A Peierls distortion of the extended Hubbard model on the chain at n = 1

Spin-½ electrons move on an infinite one-dimensional lattice with sites A and B in each cell. Each cell's bonds, with the far end's cell offset in brackets, are A–B, B–A(1). Each site has two bonds.

  H = Σ_bonds [−t T_ij + V q_i q_j] + Σ_sites (U/2) q_i²,

with T_ij = Σ_σ (c†_iσ c_jσ + h.c.) and q_i = n_i − 1. Here t = 1, V = 1 and U = 3. There is n = 1 electron per site, and e is the ground-state energy per site. A static distortion multiplies t by 1 + u on A–B, and by 1 − u on B–A(1), at an elastic cost Ku² per site, with |u| ≤ 1. For which K does the minimum of Φ = e(u) + Ku² provably lie at u ≠ 0, and where?

Bounds on e, Φ and |u| are rounded outwards (lower ones down, upper ones up), and the limits on K down. Gaps come from the printed numbers.

Lower bounds come from Anderson's argument. In a symmetry-averaged state equivalent terms have equal means, so one cell of H has the same mean as any cluster operator h with the same total coefficient for each type of term. That mean is at least the lowest level of h over all particle numbers. All sites are equivalent. At u ≠ 0 only the symmetries that keep the distortion count, so some types split. The coefficients are optimized on the sites A0 B0 A1 B1, and then on A0 B0 A1 B1 A2 B2 A3 B3, there with T_ij and S_i·S_j allowed on further pairs (S_i the spin at i), in 7 s a point. Sites are named by position, so B1 is site B of cell 1. Upper bounds are from matrix-product states of bond dimension up to 56. The gap between the two is given relative to the energy 0.8221 that the undistorted trial state gains over uncorrelated sites, filled at random so as to minimize just the on-site terms. These have energy 0.

At u = 0, with sites numbered from 1 as listed, the coefficients on four sites round to
  h = −(T_12 + T_34)/2 − T_23 + 0.35(q_1² + q_4²)/2 + 2.65(q_2² + q_3²)/2 + (q_1 q_2 + q_3 q_4)/2 + q_2 q_3.
With 0, 1, 2, … electrons the lowest levels are about 5.00, 1.10, −1.25, −1.70, −1.972, −1.70, −1.25, 1.10, 5.00. The proved minimum gives e ≥ −1.9718/2 = −0.9859.

At u = 0.5, the coefficients on four sites round to
  h = −1.5(T_12 + T_34)/2 − 0.5 T_23 + 0.59(q_1² + q_4²)/2 + 2.41(q_2² + q_3²)/2 + (q_1 q_2 + q_3 q_4)/2 + q_2 q_3.
The levels are about 5.00, 1.58, −0.64, −1.61, −2.327, −1.61, −0.64, 1.58, 5.00. The proved minimum gives e ≥ −2.3275/2 ≥ −1.1638.

The table's other lower bounds, including all those on 8 sites, come from separate certificates that are not shown. Unless stated otherwise, what follows uses the better lower bound in each row.
u | lower bound, 4 sites | lower bound, 8 sites | upper bound | gap
0 | −0.9859 | −0.8564 | −0.8221 | 4.2%
0.1 | −0.9939 | −0.8735 | – | –
0.2 | −1.0172 | −0.9168 | −0.9078 | 1.1%
0.3 | −1.0545 | −0.9760 | −0.9716 | 0.54%
0.4 | −1.1039 | −1.0453 | −1.0432 | 0.26%
0.5 | −1.1638 | −1.1218 | −1.1208 | 0.12%
0.6 | −1.2326 | −1.2038 | −1.2033 | 0.061%
0.8 | −1.3923 | −1.3800 | −1.3799 | 0.012%
1 | −1.5760 | −1.5688 | – | –

The lattice distorts if some trial state has Φ below the lower bound at u = 0:
  u = 0.2: (−0.8564 + 0.9078)/0.2² proves it for K < 1.285
  u = 0.3: (−0.8564 + 0.9716)/0.3² proves it for K < 1.280
  u = 0.4: (−0.8564 + 1.0432)/0.4² proves it for K < 1.167
  u = 0.5: (−0.8564 + 1.1208)/0.5² proves it for K < 1.057
  u = 0.6: (−0.8564 + 1.2033)/0.6² proves it for K < 0.963
  u = 0.8: (−0.8564 + 1.3799)/0.8² proves it for K < 0.817
So u ≠ 0 for every K < 1.285. The bound from four sites would reach K < 0.615. If the trial energy at u = 0 were exact, the limit would be 2.142.

A symmetry reverses u, and e is concave in u since H is linear in it. So between grid points e lies above the chords of the lower bounds. At K = 1 the best trial state has Φ ≤ −1.0432 + 1 × 0.4² ≤ −0.8832.
range of u | slope of the chord | Φ is at least | verdict
0 to 0.1 | −0.171 | −0.8638 | excluded
0.1 to 0.2 | −0.433 | −0.8768 | excluded
0.2 to 0.3 | −0.592 | −0.8861 | possible
0.3 to 0.4 | −0.693 | −0.8882 | possible
0.4 to 0.5 | −0.765 | −0.8853 | possible
0.5 to 0.6 | −0.82 | −0.8718 | excluded
0.6 to 0.8 | −0.881 | −0.8438 | excluded
0.8 to 1 | −0.944 | −0.7400 | excluded
Solving for the crossings, and rounding outwards, leaves 0.24 ≤ |u| ≤ 0.44.

At K = 0.71, u = 0.6 gives Φ ≤ −0.9477, which leaves 0.54 ≤ |u| ≤ 0.66. At K = 2, u = 0.2 gives Φ ≤ −0.8278, which leaves |u| ≤ 0.24. At K = 6, u = 0 gives Φ ≤ −0.8221, which leaves |u| ≤ 0.1.